Temple and Schur bounds for Cu₄Mn as a fan of 3 triangles

Sites 1, 2, 3, 4 are Cu²⁺ (s = 1/2); site 5 is Mn²⁺ (s = 5/2). H = Σ J Sᵢ·Sⱼ over 7 bonds (model values, cm⁻¹):
J = 12 on 3–5
J = 10 on 1–2, 1–5, 2–3, 2–5, 3–4, 4–5
Bound E(S), the lowest energy of total spin S, and find the ground state's spin.

Bounds are rounded outwards (lower ones down, upper ones up), and the squared elements w and the terms of Schur's sum are rounded up. Errors and differences come from the printed numbers.

With S(…) summing spins, H is H₀ = 10 S₁·S₂ + 12 S₃·S₅ + 10 S(1,2,4)·S(3,5) plus V = −10 S₁·S₃. If S(1,2), S(1,2,4) and S(3,5) have spins a, b and c, H₀ has Kambe's levels ε = 5 a(a+1) − 5 b(b+1) + c(c+1) + 5 S(S+1) − 64.5. Also −10 S₁·S₃ ≥ −10×(1/2)×(1/2) = −2.5.

By Weyl, a sector's nth level is at least its nth ε − 2.5; ρ is this bound for n = 2. Its first Kambe state has ⟨H⟩ = η ≥ E, where each bond of V adds J × projection factors × the dot product of the groups it joins. V's squared elements w to other states follow from 6j symbols, and only nonzero ones are listed. Temple gives E ≥ η − Σw/(ρ − η) if η < ρ. The Schur complement gives E ≥ L if L < ρ and Σ w/(ε − 2.5 − L) ≤ η − L.

S = 3/2, 4 multiplets: (a, b, c) = (1, 3/2, 2) at ε = −48.5, (0, 1/2, 2) at −43.5, (1, 3/2, 3) at −42.5, (1, 1/2, 2) at −33.5.
  η = −48.5 − 10×(1/3)×(−1/6)×(−3) = −301/6, between −50.1667 and −50.1666, and ρ = −46.
  To (0, 1/2, 2) at −43.5: w = 10²×1/48 < 2.084
  To (1, 3/2, 3) at −42.5: w = 10²×7/144 < 4.862
  To (1, 1/2, 2) at −33.5: w = 10²×1/144 < 0.6945
  Temple: E ≥ −50.1667 − 7.6405/4.1666 ≥ −52.001, worse than Weyl's −51.
  Schur: L = −51.365 works, as 2.084/5.365 + 4.862/6.365 + 0.6945/15.365 ≤ 0.3885 + 0.7639 + 0.0453 = 1.1977 ≤ 1.1983. Weyl's −51 is better.

S = 1/2, 1 multiplet: (a, b, c) = (1, 3/2, 2) at ε = −63.5.
  η = −63.5 − 10×(1/3)×(−1/6)×(−9/2) = −66, which is E.

Diagonalization certifies −50.68163 ≤ E(3/2) ≤ −50.68162. Errors from that upper end, relative to η − E ≈ −50.1666 + 50.68162 = 0.51502, with Schur and Ritz keeping the lowest Kambe states exactly:
  Weyl: ≥ −51 (62%)
  Temple: ≥ −52.001 (256%)
  1 state: ≥ −51.365 (133%), ≤ −50.1666 (100%)
  2 states: ≥ −51.021 (66%), ≤ −50.465 (42%)
  3 states: ≥ −50.68203 (0.080%), ≤ −50.6748 (1.3%)
Second-order perturbation theory, −50.1666 − 2.084/5 − 4.862/6 − 0.6945/15 ≈ −51.440, is too low by 147% of η − E.

For other spins Weyl gives E(5/2) ≥ −26 from (1, 3/2, 2), E(7/2) ≥ 9 from (1, 3/2, 2), E(9/2) ≥ 60 from (1, 3/2, 3). So S = 1/2 is lowest, by between −50.68163 + 66 = 15.31837 and −50.68162 + 66 = 15.31838 cm⁻¹.